Finite-size gap criteria for a qutrit chain with a matrix-product ground state

On an infinite chain with the states |0⟩, |1⟩, |2⟩, Ω has amplitudes ⋯A(s₁)A(s₂)⋯, where
A(0) = [[0,1], [−1,1]]
A(1) = [[0,1], [−1,−1]]
A(2) = [[1,1], [1,1]]
In H = Σhᵢ, each h projects 2 adjacent sites on the kernel of their density matrix in Ω. Bound the bulk gap Δ.

All bounds are rounded outwards (lower ones down, upper ones up). The percentage width comes from the printed bounds, as does the percentage after “at least”, which is rounded down.

The entries of A(s₁)A(s₂) give the 2-site states that occur in Ω:
(1,1): −|00⟩ − |01⟩ + |02⟩ − |10⟩ − |11⟩ + |12⟩ − |20⟩ − |21⟩ + 2|22⟩
(1,2): |00⟩ − |01⟩ + |02⟩ + |10⟩ − |11⟩ + |12⟩ + 2|20⟩ + 2|22⟩
(2,1): −|00⟩ − |01⟩ + |10⟩ + |11⟩ − 2|12⟩ − |20⟩ − |21⟩ + 2|22⟩
(2,2): −2|01⟩ − 2|10⟩ − 2|12⟩ + 2|20⟩ + 2|22⟩
They span 4 of 9 dimensions. Products of length 2 span all 2×2 matrices and 3 sites have exactly 4 zero-energy states. So on any longer stretch those differ only by their end indices, and Ω is the infinite chain's only one. The range of h is the orthogonal complement, spanned by these orthogonal vectors (squared norms in brackets):
φ₁ = |00⟩ − |01⟩ − |20⟩ + |21⟩ (4)
φ₂ = |00⟩ − |01⟩ − 2|21⟩ − |22⟩ (7)
φ₃ = 3|00⟩ + 3|01⟩ − |02⟩ − |10⟩ − |11⟩ − |12⟩ − |20⟩ − |21⟩ + 2|22⟩ (28)
φ₄ = |00⟩ + |01⟩ + 4|02⟩ − |10⟩ + 3|11⟩ (28)
φ₅ = |00⟩ − |01⟩ − 8|02⟩ − 2|10⟩ + 10|11⟩ + 8|12⟩ + |20⟩ − |21⟩ + 4|22⟩ (252)

H² is H plus anticommutators, and only those of overlapping terms can be negative. Projectors obey {h₁,h₂} ≥ −c(h₁ + h₂), where c² is the largest eigenvalue x < 1 of h₁h₂. Its distinct blocks with such an x above 0:
On the 27 states connected to |000⟩ h₁ and h₂ have ranks 15 and 15; x = 0.339
So c ≤ 0.583: H² ≥ (1 − 2c)H has coefficient −0.166 and fails.

Finite-size criteria. Let εₘ be the least nonzero level of m consecutive terms. Here ε₅ ≥ 0.3199, so for weights wⱼ the translates of (Σwⱼhⱼ)² sum to at least ε₅(Σwⱼ)²H/5, by Cauchy–Schwarz. That sum counts the products of terms n apart with weight qₙ = Σwⱼwⱼ₊ₙ. Compared with q₁H², it lacks only products of commuting terms, which are ≥ 0, and h² = h bounds its excess.
Knabe's flat weights: w = (1, 1, 1, 1, 1), q = (5, 4, 3, 2, 1), so 4H² + H ≥ (5²/5)·0.3199H, and Δ ≥ 0.149.
Gosset and Mozgunov's j(m + 1 − j): w = (5, 8, 9, 8, 5), q = (259, 224, 154, 80, 25), so 224H² + 35H ≥ (35²/5)·0.3199H, and Δ ≥ 0.193.

The transfer map E(X) = ΣA(s)XA(s)ᵀ is [[1,1,1,3], [1,1,−1,1], [1,−1,1,1], [3,1,1,3]] on X₁₁,X₁₂,X₂₁,X₂₂. From (x − 2)(x³ − 4x² − 10x − 4) = 0 its top eigenvalue is λ = 5.832, with left eigenvector L = [[1,0.4017], [0.4017,1.343]] and right R = [[1,0.4017], [0.4017,1.343]]. The next in modulus is 2, so the correlation length is 0.934.

Upper bound. Superpose, with phases zˣ = e^(ikx), the states in which site x has B in place of A, where B(0) = 2e₂₂, B(1) = 2e₂₂, B(2) = −e₁₂ + e₂₁ in matrix units eᵢⱼ. A term of H feels only the copies with B under it, and each φ contributes (from unrounded λ, L and R, here and below):
φ | N = ⟨φ|BA + zAB⟩ | tr(N†LNR)/‖φ‖²
φ₁ | 2e₁₂ + 4e₂₂ | 10.7146
φ₂ | (−1−z)e₁₁ + (−1−3z)e₁₂ + (−1−z)e₂₁ + (1−3z)e₂₂ | 7.67090 + 1.54827 cos k
φ₃ | −4e₁₁ + (−2+2z)e₁₂ + (−10+2z)e₂₁ + (−4+8z)e₂₂ | 16.0170 − 11.8448 cos k
φ₄ | 4ze₁₁ + 8ze₁₂ + 4ze₂₁ + 4ze₂₂ | 9.21917
φ₅ | (−4+4z)e₁₁ + (−6+12z)e₁₂ + (−12−12z)e₂₁ + (−16−20z)e₂₂ | 8.66560 + 6.46067 cos k
The sum 52.287 − 3.8359 cos k, over λ²tr(LR) = 106.34, is the energy per site: 0.4556 at k = 0. Copies 0,1,2,3 sites apart overlap by 0.921, 0.193, 0.140, 0.0359, and the Fourier sum of all overlaps is the squared norm per site, 1.703. So Δ ≤ 0.268. The single mode Σₓe^(ikx)(Oₓ − ⟨O⟩)Ω with O = |2⟩⟨0| and k = 0 gives 0.772. Optimizing B on 1, 2, 3, 4, 5 sites (8, 24, 72, 216, 648 parameters, 2 s) gives Δ ≤ 0.26749, 0.26684, 0.26683, 0.26683, 0.26683 at k = 0.

The lower bounds from each length follow. A semidefinite program also finds a γ for which H² − γH splits into positive m-term pieces and positive distant products, so Δ ≥ γ.
m | largest matrix | εₘ ≥ | Knabe | Gosset–Mozgunov | unknowns in the program | γ | seconds
2 | 27 | 0.4175 | none | none | 15 | 0.254 | 0.02
3 | 81 | 0.3780 | 0.067 | 0.108 | 276 | 0.26585 | 0.2
4 | 243 | 0.3408 | 0.121 | 0.167 | 3003 | 0.26670 | 9
5 | 729 | 0.3199 | 0.149 | 0.193 | – | not run | 0.5

So 0.26670 ≤ Δ ≤ 0.26683, a width of 0.049% of the upper bound. The level ε₅ exceeds Δ by at least 19%.

Multiplying A(2) by t and rebuilding h gives these brackets, from γ on 3 terms and B on 4 sites:
t | correlation length | Δ
1/3 | 1.83 | 0.0338 to 0.0537
1/2 | 1.59 | 0.100 to 0.106
1 | 0.934 | 0.265 to 0.267
2 | 0.468 | 0.375 to 0.376
3 | 0.344 | 0.391 to 0.392